Raising a lower bound a few Pauli strings at a time: two C–H σ bonds and one C–S σ bond of methanesulfenic acid with its C–S–O angle at 115°

Methanesulfenic acid (CH₄OS, SMILES CSO), with its C–S–O angle set to 115°. Bond lengths in Å: C–S 1.82; C–H4 1.08; C–H5 1.09. We keep 6 electrons in 6 localized RHF/6-31G* orbitals, and freeze the other 28. Filled in the mean field: 1 = σ(C–H5), 2 = σ(C–H4), 3 = σ(C–S). Empty: 4 = σ*(C–S), 5 = σ*(C–H5), 6 = σ*(C–H4).

We keep only the states in which each of the orbital pairs (1, 5), (2, 6) and (3, 4) holds one up and one down electron. Each electron is then a qubit, which is 0 in the first orbital of its pair and 1 in the second. Qubits 1, 2 and 3 are the pairs' up electrons, and 4, 5 and 6 their down electrons. Leaving out states can only raise the energy, so a lower bound for these qubits is not one for the whole active space. In Pauli strings, with rounded coefficients in millihartree and without its constant or any very small terms, H is defined as the average of this sum and its image under the exchange of qubits 1 ↔ 4, 2 ↔ 5 and 3 ↔ 6:
−3 X1 − 865 Z1 + 2 X2 − 861 Z2 + 29 X3 − 692 Z3 + 50 X1X2 − 2 X1Z2 − 2 Z1X2 + 57 X1X3 − 2 X1Z3 − 4 Z1X3 + 154 X1X4 + 16 X1Z4 + 14 Z1Z4 + 78 X1X5 − 4 X1Z5 − 3 Z1X5 + 82 X1X6 − 5 X1Z6 − 4 Z1X6 + 58 X2X3 − 3 X2Z3 − 3 Z2X3 + 155 X2X5 + 14 X2Z5 + 14 Z2Z5 + 84 X2X6 − 7 X2Z6 − 3 Z2X6 + 126 X3X6 − 16 X3Z6 + 17 Z3Z6

E₀ is the lowest eigenvalue of this H. Its energy is linear in the moments, the expectation values of Pauli strings. As H is real, we can take the state to be real, so that strings with an odd number of Y's have moment zero. We also average the state over the exchange, so that a string and its image have the same moment. Minimizing ⟨H⟩ over all values of the moments that meet a chosen set of necessary conditions is a semidefinite program, and gives a lower bound (the moment or sum-of-squares hierarchy, or bootstrap).

The conditions that we impose are:
- Box bounds: every moment is within ±1.
- The square O†O has ⟨O†O⟩ ≥ 0 for every real combination O of the operators in a chosen basis, so that their moment matrix ⟨A†B⟩ is positive semidefinite. The basis can hold 1 and any string on one or two qubits, times i if it has an odd number of Y's. Products follow from X² = Y² = Z² = 1, XY = iZ, YZ = iX and ZX = iY. A moment enters the program when it first appears in H or in a condition, so a larger basis can bring new unknowns. So we test a candidate on the known part of its matrix, leaving out the operators whose products with it are new moments.

This H is small enough to diagonalize, so we do that first. To make a trial state, we take the main kets of the exact lowest state, and optimize and round their amplitudes. This trial state, which we don't normalize, gives an upper bound. Its kets give the qubits in order, with Z = 1 on 0 and Z = −1 on 1.
ψ = 500|000000⟩ − 44|010010⟩ − 44|001001⟩ − 43|100100⟩ − 11|001100⟩ − 11|001010⟩ − 11|100001⟩ − 11|010001⟩ − 9|010100⟩ − 9|100010⟩ − 5|011000⟩ − 5|000011⟩ − 4|101000⟩ + 4|110110⟩ − 4|000101⟩ + 4|101101⟩ + 4|011011⟩ − 3|110000⟩ − 3|000110⟩ + |101110⟩ + |011110⟩ + |110101⟩ + |110011⟩
Its energy is U ≈ −2417.148, and its correlation energy, counted from its first ket, is 44. By the gap we mean U minus the lower bound, and by a gain or loss a rise or fall of the lower bound. We also use E₀ to judge our progress and decide when to stop.

We start with these operators in the basis:
Basis: 1
The bound is then −3429.

At each step we look for single operators or small groups that would rule out the current minimizer, and shortlist them, mainly by cheap estimates that use ψ. We try each candidate by solving again, and keep the one that raises the bound most per operator. Those that we show or work through are picked afterwards: the winner, and a sample that favours large gains and violations. Choices are made before rounding, and ties or very near ties are broken arbitrarily. Gains, losses and computed bounds follow from the rounded gaps, so a very small gain or loss shows as zero. Moments, matrix entries, weights and other diagnostics are each rounded from unrounded values, so they can disagree in the last digits, or show as zero when small. Numbers are computed in floating point unless they are called proved. Proved bounds are rounded outwards, and the windows between them come from the printed numbers, as do percentages. By the minimizer we mean the optimal moments, taken near their analytic centre if they aren't unique.

The dual solution is a certificate: it writes ⟨H⟩ as the bound plus nonnegative terms, such as weighted squares. A term's slack is its value in ψ, so the slacks add up to the gap and show where the bound, or ψ, falls short. In a tight certificate, an operator's square can therefore have a large weight only if the operator nearly annihilates ψ. A certificate's split into squares isn't unique, so squares that we quote in different places can come from different splits.

Step 1. The gap is 1012. We try 12 candidates, and show 11.
Terms with most slack, taking at most one from each block: 155(1 + ⟨X2X5⟩) has 128; 154(1 + ⟨X1X4⟩) has 128; 126(1 + ⟨X3X6⟩) has 104.
(a) The minimizer has ⟨X2X3⟩ = −1 (−0.01 in ψ; coefficient 58 in ⟨H⟩, counting every term with this moment), ⟨X2X6⟩ = −1 (−0.04 in ψ; coefficient 84 in ⟨H⟩) and ⟨X3X6⟩ = −1 (−0.17 in ψ; coefficient 126 in ⟨H⟩). For O = X2X6 + X3X6 + 1,
⟨O†O⟩ = 3 + 2⟨X2X3⟩ + 2⟨X2X6⟩ + 2⟨X3X6⟩ = 3.00 − 2.00 − 2.00 − 2.00 = −3.00, against 2.6 in ψ.
Adding X2X6 and X3X6 would constrain ⟨X3X6⟩, ⟨X2X6⟩ and ⟨X2X3⟩, whose box-bound terms have slack 104 + 81 + 57 = 242. They gain 114, though neither helps alone.
(b) The minimizer has ⟨X2X5⟩ = −1 (−0.17 in ψ; coefficient 155 in ⟨H⟩) and ⟨Z2⟩ = 1. For O = Z2 + 0.7 iY2X5 − 0.7,
⟨O†O⟩ = 1.98 + 1.4⟨X2X5⟩ − 1.4⟨Z2⟩ = 1.98 − 1.40 − 1.40 = −0.82, against 0.36 in ψ.
Adding Z2 and iY2X5 would constrain ⟨X2X5⟩ and ⟨Z2⟩, whose box-bound terms have slack 128 + 15 = 143. They gain 141, though neither helps alone.
Gains from other candidates: Z1 and iY1X4 → 141; X2, X3 and Z4 → 12; X2, Z1X2 and X2X3 → 12; X2, X2X3 and X2Z4 → 12; X1X2 and X1X5 → 100; X1X4 and X1X5 → 100; X1X5 and X5X6 → 105; X2X3 and X2X5 → 116; X3X4 and X4X6 → 112.
We keep Z2 and iY2X5. To see why Z2 and the constant go together, note that Z2|000000⟩ = |000000⟩. So this ket of ψ is annihilated by Z2 − 1. Its square averages to 0.034 in ψ, against 1.0 for Z2 alone. The new certificate has Z2 in the square of Z2 + 0.18 iY2X5 − 0.98, with weight 437, and its cross terms with Z2 supply all of the coefficient 155 of ⟨X2X5⟩ in ⟨H⟩.

In tables, O combines the new operators, and perhaps some already in the basis, so that its square has a negative average at the minimizer.

Step 2. The gap is 871. We try 29 candidates, and show 11.
The off-diagonal moments that lower the minimizer's energy most, relative to ψ, are ⟨X1X4⟩ = −1 (−0.17 in ψ; coefficient 154 in ⟨H⟩), ⟨X3X6⟩ = −1 (−0.17 in ψ; coefficient 126 in ⟨H⟩), ⟨X2X6⟩ = −1 (−0.04 in ψ; coefficient 84 in ⟨H⟩) and ⟨X1X6⟩ = −1 (−0.04 in ψ; coefficient 82 in ⟨H⟩).
The minimizer has ⟨X1X5⟩ = −1 (−0.03 in ψ; coefficient 78 in ⟨H⟩) and ⟨Z2⟩ = 0.98. For O = Z2 − X2X4 − 1.4,
⟨O†O⟩ = 3.96 − 2.8⟨Z2⟩ + 2.8⟨X1X5⟩ = 3.96 − 2.74 − 2.80 = −1.58, against 1.1 in ψ.
Adding X2X4 would bring in the new moment ⟨X1X2Z5⟩, and constrain ⟨X1X5⟩, whose box-bound term has slack 75. It gains 61.
Other candidates:
add | O | ⟨O†O⟩ | in ψ | gain
Z1, iY1X4 | Z1 + 0.7 iY1X4 − 0.7 | −0.82 | 0.37 | 141
X3 | Z2 − X3 − 1 | −3.0 | 1.0 | 6
X3, Z5, X6 | Z2 − X3 + Z5 − X6 | −8.0 | 5.6 | 62
X1X4, X1X5 | X1X4 + X1X5 + 1 | −3.0 | 2.6 | 100
X2Z4 | Z2 + X2Z4 − 1.4 | −1.6 | 1.2 | 3
iY2X4 | iY2X4 + 0.8 Z2 + 0.8 iY2X5 | −1.1 | 2.0 | 89
Z2Z5 | Z2 − Z2Z5 − 1 | −2.9 | 1.1 | 28
X2X6 | Z2 − X2X6 − 1.4 | −1.6 | 1.1 | 66
iY2X6 | iY2X6 + 0.8 Z2 + 0.8 iY2X5 | −1.1 | 2.0 | 95
iY2Z6 | iY2Z6 − 0.8 Z2 − 0.8 iY2X5 | −1.1 | 2.1 | 9
We keep iY2X6.

Step 3. The gap is 776. We try 29 candidates, and show 7.
The minimizer has ⟨X1X2⟩ = −1 (0.00 in ψ; coefficient 50 in ⟨H⟩), ⟨X1X5⟩ = −1 (−0.03 in ψ; coefficient 78 in ⟨H⟩) and ⟨X1X4⟩ = −1 (−0.17 in ψ; coefficient 154 in ⟨H⟩). For O = X1X4 + X2X4 + 1,
⟨O†O⟩ = 3 + 2⟨X1X2⟩ + 2⟨X1X4⟩ + 2⟨X1X5⟩ = 3.00 − 2.00 − 2.00 − 2.00 = −3.00, against 2.6 in ψ.
Adding X1X4 and X2X4 would bring in the new moments ⟨X1Z2X4⟩, ⟨X1X2Z5⟩ and ⟨X1X3Z5⟩, and constrain ⟨X1X4⟩, ⟨X1X5⟩ and ⟨X1X2⟩, whose box-bound terms have slack 128 + 75 + 50 = 253. They gain 120, and separately they gain 0 and 68.
Other candidates:
add | O | ⟨O†O⟩ | in ψ | gain
X3 | Z2 − X3 − 1 | −3.0 | 1.0 | 6
Z5 | Z2 + Z5 − 1 | −3.0 | 1.1 | 28
iX1Y2 | iX1Y2 + iY2X5 + iY2X6 | −3.0 | 2.8 | 147
iY2Z3 | iY2Z3 − iY2X5 − iY2X6 | −3.0 | 3.0 | 17
iY2X4 | iY2X4 + iY2X5 + iY2X6 | −3.0 | 3.0 | 159
X2Z5 | Z2 − X2Z5 − 1.4 | −1.6 | 1.2 | 14
We keep iY2X4. The new certificate has iY2X4 in the square of Z2 + 0.73 iY2X6 + 0.62 iY2X4 − 0.99 + …, with weight 63, and its cross terms with iY2X4 supply all of the coefficient 78 of ⟨X1X5⟩ in ⟨H⟩.

Step 4. The gap is 617. We try 29 candidates, and show 8.
Terms with most slack: 154(1 + ⟨X1X4⟩) has 128; 126(1 + ⟨X3X6⟩) has 104.
(a) The minimizer has ⟨X2⟩ = −1 (0.00 in ψ; coefficient 2 in ⟨H⟩), ⟨X3⟩ = −1 (0.00 in ψ; coefficient 29 in ⟨H⟩), ⟨Z1X5⟩ = 1 (0.00 in ψ; coefficient −3 in ⟨H⟩), ⟨Z1⟩ = 1, ⟨Z1X6⟩ = 1 and ⟨X2X3⟩ = −0.57. For O = iY2 − iZ1Y2 + 0.9 iY2X5 + 0.9 iY2X6,
⟨O†O⟩ = 3.62 − 2⟨Z1⟩ + 1.8⟨X2⟩ + 1.8⟨X3⟩ − 1.8⟨Z1X5⟩ − 1.8⟨Z1X6⟩ + 1.62⟨X2X3⟩ = 3.62 (diagonal) − 10.12 (cross terms) = −6.50, against 1.6 in ψ.
Adding iY2 and iZ1Y2 would constrain ⟨X3⟩, ⟨X1Z4⟩, ⟨Z1⟩, ⟨Z1X6⟩ and 4 more, whose box-bound terms have slack 29 + 16 + 14 + 4 + 10 = 73. They gain 47, and separately they gain 5 and 5.
(b) The minimizer has ⟨X1X6⟩ = −1 (−0.04 in ψ; coefficient 82 in ⟨H⟩), ⟨X3X6⟩ = −1 (−0.17 in ψ; coefficient 126 in ⟨H⟩) and ⟨X1X3⟩ = −0.70 (−0.01 in ψ; coefficient 57 in ⟨H⟩). For O = iY2X3 + 0.9 iY2X4 + 0.9 iY2X6,
⟨O†O⟩ = 2.62 + 1.8⟨X1X6⟩ + 1.8⟨X3X6⟩ + 1.62⟨X1X3⟩ = 2.62 − 1.80 − 1.80 − 1.13 = −2.11, against 2.2 in ψ.
Adding iY2X3 would constrain ⟨X3X6⟩ and ⟨X1X6⟩, whose box-bound terms have slack 104 + 79 = 183. It gains 108.
Gains from other candidates: iY2 → 5; X3, X6 and X3Z6 → 163; iX1Y2 → 101; iZ1Y2 → 5; iY2Z3 → 21; Z2X6 → 8.
We keep iY2X3.

Step 5. The gap is 509. We try 30 candidates, and show 9.
Off the diagonal, the energy is lowered most by ⟨X1X4⟩ = −1 (−0.17 in ψ; coefficient 154 in ⟨H⟩), ⟨X3X6⟩ = −1 (−0.17 in ψ; coefficient 126 in ⟨H⟩) and ⟨X1X6⟩ = −0.54 (−0.04 in ψ; coefficient 82 in ⟨H⟩).
add | O | ⟨O†O⟩ | in ψ | gain
X2 | X2 + iY2X3 + iY2X6 | −3.0 | 2.7 | 8
iY2 | iY2 + iY2X3 + iY2X6 | −3.0 | 2.7 | 28
X6 | Z2 − X6 − 1 | −3.0 | 1.0 | 6
iZ1Y2 | iZ1Y2 − iY2X3 − iY2X6 | −3.0 | 2.7 | 10
Y2Y3 | iY2X3 − 0.7 Y2Y3 + 0.7 iY2X6 | −0.82 | 0.36 | 102
iX2Y5 | iY2X5 + 0.8 iX2Y5 + 0.6 iY2X4 | −0.56 | 3.6 | 10
Y2Y5 | iY2X5 − 0.8 Y2Y5 + 0.6 iY2X4 | −0.55 | 0.42 | 17
iZ2Y5 | iY2X5 − 0.8 iZ2Y5 + 0.6 iY2X4 | −0.56 | 2.0 | 12
Z2X6 | Z2 + Z2X6 − 1 | −3.0 | 1.0 | 8
We keep Y2Y3. Note that Y2Y3|000000⟩ = iY2X3|000000⟩. So this ket of ψ is annihilated by Y2Y3 − iY2X3. Its square averages to 0.035 in ψ, against 1.0 for Y2Y3 alone. The new certificate has Y2Y3 in the square of iY2X3 − Y2Y3 + 0.18 iY2X6 + 0.12 iY2X4 + …, with weight 348.

Step 6. The gap is 407. We try 30 candidates, and show 9.
Terms with most slack: 154(1 + ⟨X1X4⟩) has 128; the square of iY2X4 + 0.82 iY2X6 + 0.69 iY2X5 + 0.56 iY2X3 + … with weight 30 has 51; 17(1 + ⟨Z3Z6⟩) has 34.
(a) The minimizer has ⟨X2⟩ = −1 (0.00 in ψ; coefficient 2 in ⟨H⟩), ⟨X2Z3⟩ = 1 (0.00 in ψ; coefficient −3 in ⟨H⟩) and ⟨Z3⟩ = 1.00. For O = iY2X3 − Y2Y3 + Z2X3,
⟨O†O⟩ = 3 − 2⟨Z3⟩ + 2⟨X2⟩ − 2⟨X2Z3⟩ = 3.00 − 2.00 − 2.00 − 2.00 = −3.00, against 1.0 in ψ.
Adding Z2X3 would bring in the new moments ⟨X1X5X6⟩, ⟨X2X3X5⟩ and ⟨X2X3X6⟩, and constrain ⟨X3⟩, ⟨X2Z3⟩, ⟨Z2X3⟩ and ⟨X2⟩, whose box-bound terms have slack 29 + 3 + 3 + 2 = 37. It gains 11.
(b) The minimizer has ⟨X1X4⟩ = −1 (−0.17 in ψ; coefficient 154 in ⟨H⟩) and ⟨Z1⟩ = 1. For O = Z1 + 0.7 iY1X4 − 0.7,
⟨O†O⟩ = 1.98 + 1.4⟨X1X4⟩ − 1.4⟨Z1⟩ = 1.98 − 1.40 − 1.40 = −0.82, against 0.37 in ψ.
Adding Z1 and iY1X4 would bring in 6 new moments, and constrain ⟨X1X4⟩ and ⟨Z1⟩, whose box-bound terms have slack 128 + 14 = 142. They gain 140, though neither helps alone.
Gains from other candidates: X2 → 9; iY2 and iZ1Y2 → 61; iZ1Y2 → 8; iY2Z3 → 44; Y2Y4 → 53; Y2Y5 → 13; iY2Z6 → 26.
We keep Z1 and iY1X4. Note that Z1|000000⟩ = |000000⟩. So this ket of ψ is annihilated by Z1 − 1. Its square averages to 0.033 in ψ, against 1.0 for Z1 alone. The new certificate has Z1 in the square of Z1 + 0.18 iY1X4 − 0.98, with weight 439, and its cross terms with Z1 supply all of the coefficient 154 of ⟨X1X4⟩ in ⟨H⟩.

Step 7. The gap is 267.0. We try 29 candidates, and show 8.
Terms with most slack: the square of iY2X4 + 0.82 iY2X6 + 0.69 iY2X5 + 0.56 iY2X3 + … with weight 30 has 51; 17(1 + ⟨Z3Z6⟩) has 34.
(a) The minimizer has ⟨X2Z5⟩ = −1 (0.00 in ψ; coefficient 14 in ⟨H⟩) and ⟨Z2⟩ = 0.99. For O = Z2 − X2Z5 − 1.4,
⟨O†O⟩ = 3.96 − 2.8⟨Z2⟩ + 2.8⟨X2Z5⟩ = 3.96 − 2.77 − 2.80 = −1.61, against 1.2 in ψ.
Adding X2Z5 would bring in the new moments ⟨X1Z2Z5⟩, ⟨Z1X2Z5⟩ and ⟨Z2X3Z5⟩, and constrain ⟨X2Z5⟩, whose box-bound term has slack 14. It gains 13.9.
(b) The minimizer has ⟨X1Z6⟩ = 1 (0.00 in ψ; coefficient −5 in ⟨H⟩), ⟨X2Z6⟩ = 1 (0.00 in ψ; coefficient −7 in ⟨H⟩), ⟨X3Z6⟩ = 1 (0.00 in ψ; coefficient −16 in ⟨H⟩), ⟨X1X2⟩ = −0.63, ⟨X1X3⟩ = −0.77 and ⟨X2X3⟩ = −0.02. For O = iY2Z3 − 0.9 iY2X4 − 0.7 iY2X5 − 0.7 iY2X6,
⟨O†O⟩ = 2.79 − 1.8⟨X1Z6⟩ − 1.4⟨X2Z6⟩ − 1.4⟨X3Z6⟩ + 1.26⟨X1X2⟩ + 1.26⟨X1X3⟩ + 0.98⟨X2X3⟩ = 2.79 (diagonal) − 6.38 (cross terms) = −3.59, against 2.8 in ψ.
Adding iY2Z3 would bring in the new moment ⟨Y1Y2Z3X4⟩, and constrain ⟨X3⟩, ⟨X3Z6⟩, ⟨X2Z6⟩, ⟨X1Z6⟩ and ⟨X2Z3⟩, whose box-bound terms have slack 29 + 16 + 7 + 5 + 3 = 60. It gains 44.4.
Gains from other candidates: X2 → 11.6; Z4 → 27.1; iX1Y2 → 51.3; Z1Z4 → 28.0; Z1X6 → 8.0; Z2Z5 → 28.0.
We keep iX1Y2.

Step 8. The gap is 215.7. We try 29 candidates, and show 9.
Off the diagonal, the energy is lowered most by ⟨X3⟩ = −1 (0.00 in ψ; coefficient 29 in ⟨H⟩), ⟨X1Z4⟩ = −1 (0.00 in ψ; coefficient 16 in ⟨H⟩), ⟨X3Z6⟩ = 1 (0.00 in ψ; coefficient −16 in ⟨H⟩) and ⟨X2Z5⟩ = −1 (0.00 in ψ; coefficient 14 in ⟨H⟩).
add | O | ⟨O†O⟩ | in ψ | gain
X2 | Z1 − X2 − 1 | −3.0 | 1.0 | 15.2
X3 | Z1 − X3 − 1 | −3.0 | 1.0 | 14.5
X6 | Z1 − X6 − 1 | −3.0 | 1.0 | 13.9
Z1X3, Z1Z4 | Z1 + Z1X3 − Z1Z4 − 1 | −7.9 | 2.1 | 44.3
Z1Z4 | Z1 − Z1Z4 − 1 | −2.9 | 1.1 | 28.0
Z1X6 | Z1 + Z1X6 − 1 | −3.0 | 1.0 | 8.0
iY2Z3 | iY2Z3 − 0.6 iX1Y2 − 0.6 iY2X4 − 0.6 iY2X6 | −1.7 | 1.9 | 38.8
iY2Z6 | iY2Z6 − 0.6 iX1Y2 − 0.6 iY2X3 − 0.6 iY2X4 | −1.7 | 1.9 | 28.9
Z2X6 | Z2 + Z2X6 − 1 | −3.0 | 1.0 | 8.0
We keep iY2Z3. The new certificate has iY2Z3 in the square of Y2Y3 − 0.83 iY2X3 − 0.82 iY2Z3 + 0.55 iY2X6 + …, with weight 18, and its cross terms with iY2Z3 supply all of the coefficient 29 of ⟨X3⟩ in ⟨H⟩.

Step 9. The gap is 176.9. We try 30 candidates, and show 13.
(a) The minimizer has ⟨Z1Z4⟩ = −1 (1.00 in ψ) and ⟨Z1⟩ = 0.99. For O = Z1 + Z4 − 1,
⟨O†O⟩ = 3 + 2⟨Z1Z4⟩ − 4⟨Z1⟩ = 3.00 − 2.00 − 3.96 = −2.96, against 1.1 in ψ.
Adding Z4 would bring in 4 new moments, and constrain ⟨Z1Z4⟩, whose box-bound term has slack 28. It gains 27.2.
(b) For O = Z1 − Z1Z4 − 1,
⟨O†O⟩ = 3 − 4⟨Z1⟩ + 2⟨Z1Z4⟩ = 3.00 − 3.96 − 2.00 = −2.96, against 1.1 in ψ.
Adding Z1Z4 would bring in 4 new moments, and constrain ⟨Z1Z4⟩, whose box-bound term has slack 28. It gains 28.0.
Gains from other candidates: X1 and Z4 → 46.0; X2 → 15.2; X2 and iY2Z5 → 28.7; iY2 → 20.5; Z4 and Z1Z4 → 28.0; Z5 → 27.4; Z1X2 → 3.7; Z1X3 → 4.3; X1Z4 → 15.9; X2Z5 → 13.0; Z2Z5 → 27.8.
We keep Z1Z4. Note that Z1Z4|000000⟩ = Z1|000000⟩. So this ket of ψ is annihilated by Z1Z4 − Z1. Its square averages to 0.033 in ψ, against 1.0 for Z1Z4 alone. The new certificate has Z1Z4 in the square of Z1 − 0.72 Z1Z4 + 0.17 iY1X4 − 0.26, with weight 299.

Steps 10 to 15, showing only what we keep:
step | gap | add | O | ⟨O†O⟩ | in ψ | gain
10 | 148.9 | Z2Z5 | Z2 − Z2Z5 − 1 | −2.9 | 1.1 | 27.8
11 | 121.1 | iY2 | iY2 + 0.7 iY2X5 + 0.6 Z2 − 0.6 iY2Z3 | −1.9 | 0.89 | 32.0
12 | 89.1 | iY2Z4 | iY2Z4 − 0.9 iY2 + 0.9 iX1Y2 | −2.0 | 0.85 | 33.4
13 | 55.7 | iY2Z6 | iY2 − iY2Z3 − iY2Z6 | −2.9 | 1.1 | 33.4
14 | 22.25 | X2 | X2 + 0.6 iX1Y2 + 0.6 iY2X3 + 0.6 iY2X4 | −1.7 | 1.9 | 13.27
15 | 8.98 | Y1Y2 | iX1Y2 − 0.9 Y1Y2 + 0.9 iY2Z4 − 0.8 iY2Z6 | −0.39 | 0.10 | 6.19

With 17 operators added, the bound is −2419.939 and the gap is 2.791. We stop here to keep the program small.

Putting every allowed operator into the basis would leave a gap of 0.103.

A cheaper search takes the candidate with the highest score per operator at each step, without trying the others. Let −v be the lowest eigenvalue that the candidate's block would have at the minimizer, and s the average in ψ of that eigenvector's square. From the same start, each score picks up to 13 operators, and stops sooner if it finds no candidate that fits. These are its picks, and the gap after each:
By the violation v: Z1, X2 and X3 → 1000; X4 → 871; X6 → 724; Z5 → 701; X5 → 599; Z6 → 571; Z2 → 538; Z3 → 498; Z4 → 470; iX1Y4 → 331; iY4X5 → 315.
By the relative violation v/(v + s): X1 and Z4 → 1006; X2Z4 → 1002; Z2 → 997; Z5 → 961; Z1 → 926; Z1X2 → 924; X2Z5 → 910; iY1 → 861; iY1Z3 → 859; Z6 → 854; X2Z6 → 847; Z3 → 813.
By their product v²/(v + s): Z1, X2 and X3 → 1000; X6 → 862; X4 → 724; Z5 → 701; X5 → 599; Z6 → 571; Z2 → 538; Z3 → 498; Z4 → 470; iY2X5 → 366; iY1X4 → 227.0.
The search above left 89.1 after 13 operators.

The sum-of-squares certificate for the conditions that we chose, rounded to rational numbers and verified in exact arithmetic, proves E₀ ≥ −2419.940. These are some of its main squares:
weight | operator | slack
430 | Z2 + 0.18 iY2X5 − 0.08 Z2Z5 − 0.9 + … | 0.20
401 | iX1Y2 − 0.98 Y1Y2 + 0.18 iY2X4 + 0.05 iY2X6 + … | 0.09
318 | iY2X3 − 0.98 Y2Y3 + 0.19 iY2X6 + 0.05 iY2X5 + … | 0.23
49 | iY2 − 0.33 iY2Z3 − 0.33 iY2Z6 + 0.24 Z2Z5 + … | 0.92
29 | Z1 − 0.47 Z1Z4 + 0.17 iY1X4 − 0.51 + … | 0.06
21 | Z2Z5 + 0.45 X2 + 0.19 iY2Z3 − 1 + … | 0.32
Note that iX1Y2|000000⟩ = Y1Y2|000000⟩. So this ket of ψ is annihilated by iX1Y2 − Y1Y2. Its square averages to 0.033 in ψ, against 1.0 for iX1Y2 alone.

With the trial state, we have proved −2419.940 ≤ E₀ ≤ −2417.147, a window of 2.793, or 6.3% of ψ's correlation energy. Our earlier diagonalization gave E₀ ≈ −2417.251, so the lower bound is off by 2.689 and the upper by 0.104.